Bose–Hubbard model on the kagome bilayer at filling 3/4

Each site of the infinite kagome bilayer (one layer directly above the other) holds any number of bosons, n = b†b. A site has 4 in-plane bonds and 1 interlayer bond.
H = −Σ_in-plane K_ij − Σ_interlayer K_ij + Σ u_i, with K_ij = b_i†b_j + h.c. and u = 3n(n − 1).
Bound e, the lowest energy per site at mean density ⟨n⟩ = 3/4.

Bounds and percentage ranges are rounded outwards (lower ends down, upper ends up). Gaps and other percentages come from the printed numbers.

Anderson's bound writes H as a sum of overlapping cluster Hamiltonians h, each at least its lowest level. A chemical potential handles the density: replacing u by v = u + 2.44n shifts e by 1.83. Each h conserves N = Σ n, so small N can be diagonalized (levels at or near the minimum are rounded down, to certified floors). For the tail of large N, h is bounded by a sum of one-site floors, since ±K_ij ≤ n_i + n_j.
An in-plane bond has h = −K₁₂ + 0.2(v₁ + v₂). On |1, 1⟩, |2, 0⟩ (symmetrized) it is [0.976, −2; −2, 2.176]. For N = 0…2 the lowest levels are 0, −0.5121, −0.5121. For whole n the floor is 0.6n² − 1.112n ≥ 0.7n − 1.224 on each end, so h ≥ 0.7N − 2.448, which is at least −0.348 from N = 3 on.
An interlayer bond has the same h as an in-plane bond.
So e ≥ −1.83 + 2 × (−0.5121) + 1/2 × (−0.5121) ≥ −3.111.

For the star of bonds around a site, let h be 0.56u + 0.89n at the centre, plus the mean of 0.35u + 0.84n − 2K over its 4 in-plane neighbours, plus 0.09u + 0.21n − 0.5K for its interlayer neighbour. For N = 0…8 the lowest levels are 0, −0.619, −0.987, −1.212, −1.3205, −1.3213, −1.216, −1.004, −0.685, and none is below −0.261 from there to N = 11. For whole n the floor is 1.68n² − 3.29n ≥ 0.7n − 2.31 on the centre, 0.2625n² − 0.5525n ≥ 0.7n − 1.455 on each of 4 tips and 0.27n² − 0.56n ≥ 0.7n − 1.44 on one tip, so h ≥ 0.7N − 9.57, which is at least −1.17 from N = 12 on. The stars add up to H with u replaced by u + 1.94n, so e ≥ −1.455 − 1.3213 ≥ −2.777.

Trial states bound e from above. The best Gutzwiller product of one-site states that was found has probabilities P(0), P(1), … ≈ 0.382, 0.496, 0.114, 0.008, <0.001, … with |⟨b⟩| = 0.83. From its unrounded amplitudes, on-site energy 0.845 and hopping −3.426 give e ≤ −2.581. Products of clusters of 2 sites, holding all the interlayer bonds, give −2.589. Those of 3 sites, holding 1/2 of the in-plane bonds, give −2.600.

In the table, a cluster's bonds first have equal weights within a class, each with its share of its ends. Then each u, n and bond gets its own weight. The chemical potential is optimized for every entry. Sectors up to the listed N (lower for a row's smaller clusters) are certified one by one, on symmetric states, which hold the lowest level by Perron–Frobenius. A double star is a bond and every bond that touches it. A star's rim is the bonds among its tips. An asterisk means that the tail's floor is reached, so a higher N could do better. Gaps from the reweighted bounds to −2.600 are relative to T = 3.43, the size of the hopping energy in the cluster product.
clusters | sites | N ≤ | states in the largest sector | e ≥ (equal) | e ≥ (reweighted) | gap | seconds
bonds | 2, 2 | 24 | 13 | −3.111 | −3.111 | 15% | 0.1
triangles + interlayer bonds | 3, 2 | 6 | 7 | −3.029 | −2.991 | 11% | 0.05
4-rings | 4 | 7 | 30 | −2.968 | −2.968 | 11% | 0.03
stars | 6 | 12 | 603 | −2.779 | −2.776 | 5.1% | 0.4
stars with their rims | 6 | 12 | 1092 | −2.797 | −2.776 | 5.1% | 0.6
double stars | 9, 10 | 18 | 189980 | −2.740* | −2.728* | 3.7% | 66

For the double stars, leaving the weights of n, of u or of the bonds unoptimized gives −2.731, −2.733 or −2.737. With all weights free, also making equivalent sites agree on every P(n) up to n = 4 gives −2.727. Thus −2.727 ≤ e ≤ −2.600, and the Gutzwiller bound is too high by 0.55% to 4.3% of T.

With the hopping scaled by s, using reweighted stars with their rims:
s | e ≥ | Gutzwiller e ≤ | its largest |⟨b⟩|
1/4 | −0.431 | −0.342 | 0.62
1/2 | −1.111 | −0.965 | 0.76
3/4 | −1.918 | −1.742 | 0.81
5/4 | −3.660 | −3.449 | 0.84
3/2 | −4.559 | −4.336 | 0.85
2 | −6.381 | −6.139 | 0.85
As e is concave in s, the true hopping energy at s = 1 is at least (−6.381 + 2.6)/1 = −3.781 and at most (−2.6 + 1.111)/0.5 = −2.978.